The magnetization curve of the spin-(1, ½) Heisenberg chain with single-ion anisotropy

Each cell n ∈ ℤ has spins aₙ and bₙ of lengths 1 and ½ (ħ = 1), and

H = H₀ − h Sᶻ_total, with H₀ = Σₙ [aₙ·bₙ + bₙ·aₙ₊₁ + (aᶻₙ)²].

Bound M, the ground state's Sᶻ per cell, for h ≥ 0.

Bounds on energies, M and h are rounded outwards (lower ones down, upper ones up). Widths come from the printed bounds.

Let e(h) be the ground-state energy per cell. At h = 2.1, the translates of

K = 0.2 a₁·b₁ + 0.6 a₂·b₂ + 0.2 a₃·b₃ + 0.5 b₁·a₂ + 0.5 b₂·a₃ + 0.05 (aᶻ₁)² + 0.65 (aᶻ₂)² + 0.3 (aᶻ₃)² − 0.15 aᶻ₁ − 1.25 aᶻ₂ − 0.7 aᶻ₃ − 0.75 bᶻ₁ − 1.2 bᶻ₂ − 0.15 bᶻ₃

add up to H. The lowest sectors of K begin at −1.750 for total Sᶻ = ½ (48 states), −1.880 for 3/2 (35), −1.883 for 5/2 (18) and −1.716 for 7/2 (6). So e(2.1) ≥ −1.883.

Below, L ≤ e comes in the same way from clusters of up to nine spins, with optimized weights. These are separate certificates, which are not printed, and L(2.1) = −1.858 improves on the bound from K. A matrix-product state with ⟨H₀⟩ ≤ ε and magnetization m (both rounded safely) gives e ≤ U = ε − hm, rounded up. Reversing all spins shows that M ≥ 0 for h > 0. A ground state at h is a trial state at h′, so (h′ − h)M ≤ U(h) − L(h′), and the best h′ on each side gives the last column. A cluster certificate proves M = 1.5 for h > 3.415.

h | ε | m | U | L | proved M
0 | −1.0126 | 0 | −1.0126 | −1.033 | within ±0.13
0.3 | −0.9932 | 0.1298 | −1.0321 | −1.051 | 0 to 0.26
0.6 | −0.9378 | 0.2534 | −1.0898 | −1.11 | 0.12 to 0.39
0.9 | −0.8528 | 0.3671 | −1.1831 | −1.205 | 0.24 to 0.49
1.2 | −0.7105 | 0.5 | −1.3105 | −1.329 | 0.35 to 0.58
1.5 | −0.6654 | 0.5304 | −1.461 | −1.482 | 0.44 to 0.66
1.8 | −0.499 | 0.6319 | −1.6364 | −1.659 | 0.51 to 0.74
2.1 | −0.3245 | 0.7214 | −1.8394 | −1.858 | 0.60 to 0.84
2.4 | −0.1122 | 0.8156 | −2.0696 | −2.09 | 0.70 to 0.92
2.7 | 0.1593 | 0.922 | −2.3301 | −2.345 | 0.80 to 1.04
3 | 0.5345 | 1.0533 | −2.6254 | −2.64 | 0.93 to 1.17
3.3 | 1.1827 | 1.2579 | −2.9683 | −2.9754 | 1.09 to 1.44
3.6 | 2 | 1.5 | −3.4 | −3.4 | 1.5

The trial magnetization rises at every step of this grid until it saturates.

At h = 1.8, the rows 1.5 and 2.1 give (−1.482 + 1.6364)/0.3 ≤ M ≤ (−1.6364 + 1.858)/0.3. That interval depends on the cluster (a run of sites in the order a₁, b₁, a₂, …) as follows. The row a₁…b₃ beats the −1.883 of K on the same cluster, because K has simple weights in place of the optimal ones.

best of up to three clusters of each length, by the sum of both L | L(1.5) | L(2.1) | M(1.8) | width, as a part of saturation | time
b₁a₂b₂ | −1.633 | −2.076 | 0.01 to 1.47 | 97% | 0.03 s
a₁…b₂ | −1.585 | −1.922 | 0.17 to 0.96 | 53% | 0.06 s
a₁…a₃ | −1.52 | −1.914 | 0.38 to 0.93 | 37% | 0.1 s
a₁…b₃ | −1.511 | −1.88 | 0.41 to 0.82 | 27% | 0.2 s
a₁…a₄ | −1.494 | −1.871 | 0.47 to 0.79 | 21% | 0.6 s
a₁…b₄ | −1.488 | −1.867 | 0.49 to 0.77 | 19% | 2 s
first table (up to 9 spins) | −1.482 | −1.858 | 0.51 to 0.74 | 15% | 3 s

The rounded table can't prove an exactly flat plateau, but it limits how wide one can be. A state of magnetization M has ⟨H₀⟩ ≥ L + hM for every row of the first table. To be a ground state it must lie at or below every trial energy, which is possible only between the fields listed here for chosen values of M.

M | ⟨H₀⟩ ≥ | lowest h | highest h
0 | −1.033 | 0 | (−0.9932 + 1.033)/0.1298 ≤ 0.31
1/2 | −0.729 | (−0.729 + 0.8528)/(0.5 − 0.3671) ≥ 0.93 | (−0.499 + 0.729)/(0.6319 − 0.5) ≤ 1.75
1 | 0.36 | (0.36 − 0.1593)/(1 − 0.922) ≥ 2.57 | (1.1827 − 0.36)/(1.2579 − 1) ≤ 3.19